Two-dimensional H₂⁺ at a bond length of 0.4 in an elliptical cavity: finding a lower bound with a short, complete proof

An electron moves in the xz plane around two fixed nuclei on the z axis: A, of charge 1, at z = −0.2, and B, of charge 1, at z = 0.2. Its distances are a from A and b from B. A hard wall confines it to a + b ≤ 1.2. E is the ground-state energy. In atomic units, without the constant Coulomb energy between A and B,
  H = −∇²/2 + V, with V = −1/a − 1/b.
A large variational calculation gives E ≈ −2.16138 (computed). The task is to prove a lower bound without a basis set.

Use the elliptic coordinates λ = 5(a + b)/2 and μ = 5(a − b)/2, and let p = λ² − μ², so that 1 ≤ λ ≤ 3, −1 ≤ μ ≤ 1 and V = −10λ/p. The lowest state is unique and has no nodes, so it is a function of λ and μ that is even in μ. With Δ = ∇²,
  |∇λ|² = 25(λ² − 1)/p, |∇μ|² = 25(1 − μ²)/p, ∇λ·∇μ = 0, Δλ = 25λ/p, Δμ = −25μ/p.

The local energy of φ = exp(−S) is
  W = Hφ/φ = V + ΔS/2 − |∇S|²/2.
For any state ψ of this form, integration by parts gives ⟨ψ|H − W|ψ⟩ = ∫|∇ψ − ψ∇φ/φ|²/2 ≥ 0, so E ≥ inf W (Barta's inequality). Here S must be finite inside the region. It may have cusps, but no kink across a line, which would add a delta function to W. To be checked by hand, the proof must be short, so allow at most 30 terms in the numerator of W minus a constant, as one fraction in λ and μ. Limits are for ε → 0⁺. Proved bounds are rounded outwards.

A beam search adds simple terms to S one at a time, within that limit, with constants sized from the variational calculation. At each step it keeps up to three forms of S, judged by their gap to the computed E and the length of the numerator, and in all it tries about 140. The steps below retrace the start of the winning form, and show in hindsight that all but the last fall short of the final bound. Each new term is compared with others that are picked afterwards, from those that do clearly worse, or from the best few of those that are too long for the search.

Start with S = αλ + β ln(3 − λ), for which
  W = 5(5α − 4)λ/(2p) − 25βλ/(2p(3 − λ)) − 25β(λ² − 1)/(2p(3 − λ)²) − 25(α − β/(3 − λ))²(λ² − 1)/(2p).
A search over simple configurations finds a few that bound inf W from above.
  At λ = 2.6, μ = 1 (on the axis, 0.32 from B), W is W₁ = −25α²/2 + 125αβ/2 − 625β²/8 + 1625α/288 − 53125β/576 − 325/72.
  At λ = 1.2, μ = 1 (on the axis, 0.040 from B), W is W₂ = −25α²/2 + 125αβ/9 − 625β²/162 + 375α/11 − 40625β/1782 − 300/11.
  At λ = 1.4, μ = 1 (on the axis, 0.080 from B), W is W₃ = −25α²/2 + 125αβ/8 − 625β²/128 + 875α/48 − 3125β/192 − 175/12.
So inf W ≤ W₁/10 + 11W₂/20 + 7W₃/20 = −25α²/2 + 5575αβ/288 − 482875β²/41472 + 925α/36 − 569375β/20736 − 185/9, which is concave. Whatever the coefficients, that is at most −3.9.

Some candidates for a term γf, with all the coefficients optimized (computed):
  f | terms in the numerator | best γ | inf W
  μ² | 11 | −0.044 | −2.21
  μ⁶ | 20 | −0.011 | −3.36
  1/λ² | 14 | −0.010 | −4.39
The winning form has f = μ², for which Δf = 50(1 − 2μ²)/p, so that S = αλ + β ln(3 − λ) + γμ².
The winning form has two more terms, λ³ and ln(λ), which raise inf W to about −2.173 (computed). But no short proof is found beyond this step, so stop here.
This step's optimum has α ≈ 0.226, β ≈ −0.977 and γ ≈ −0.0442. To leave room to round the coefficients, aim for E ≥ −2.22. No short proof of that is found, nor of E ≥ −2.23, so settle for E ≥ −2.26.

Round the coefficients to fractions one at a time, optimizing the rest again. Repeat with larger denominators, and keep the shortest proof found. With S = 0.228λ − 0.976 ln(3 − λ) − 0.044μ²,
  p(V + 2.26) = 2.26λ² − 10λ − 2.26μ²
  pΔS/2 = 2.85λ + 12.2λ/(3 − λ) + 12.2(λ² − 1)/(3 − λ)² + 2.2μ² − 1.1
  p|∇S|²/2 = 12.5(0.228 + 0.976/(3 − λ))²(λ² − 1) + 0.0968μ²(1 − μ²)
The variables separate, as p(W + 2.26) = F + G with
  F = −7.15λ + 2.26λ² + 12.2λ/(3 − λ) + 12.2(λ² − 1)/(3 − λ)² − 12.5(0.228 + 0.976/(3 − λ))²(λ² − 1)
  G = −1.1 − 0.1568μ² + 0.0968μ⁴
Numerically, F is lowest near λ = 1.13, at 1.198, and G near μ = 0.90, at −1.163. As p > 0, it is enough to prove F ≥ 1.18 and G ≥ −1.18.
Clearing the denominators of F,
  N = 5000(3 − λ)²(F − 1.18) = 58125 − 150660λ + 141324λ² − 56240λ³ + 8051λ⁴
Put λ = 3 − 2v, with 0 ≤ v ≤ 1. Then
  N = 11712 − 96624v + 279672v² − 322976v³ + 128816v⁴
    Its terms come closest to cancelling near v = 0.94, so try simple squares, including some that are small there, and choose among them by linear programming:
    = 138(9 − 37v + 30v²)² + 530(1 − 4v + 3v²)²(1 − v) + 3704v³(1 − v) + 10v(1 − v)²(3 + 37v + 477v²) + 4 + 24v + 20v²
Clearing the denominators of G,
  M = 1250(1.18 + G) = 100 − 196μ² + 121μ⁴
Using the symmetry, take 0 ≤ μ ≤ 1. Then
  M = 100(1 − μ²)² + 4μ²(1 − μ²) + 25μ⁴
In the final forms, every term is a product of squares and of factors that are nonnegative in the allowed ranges, so W ≥ −2.26 everywhere, and E ≥ −2.26.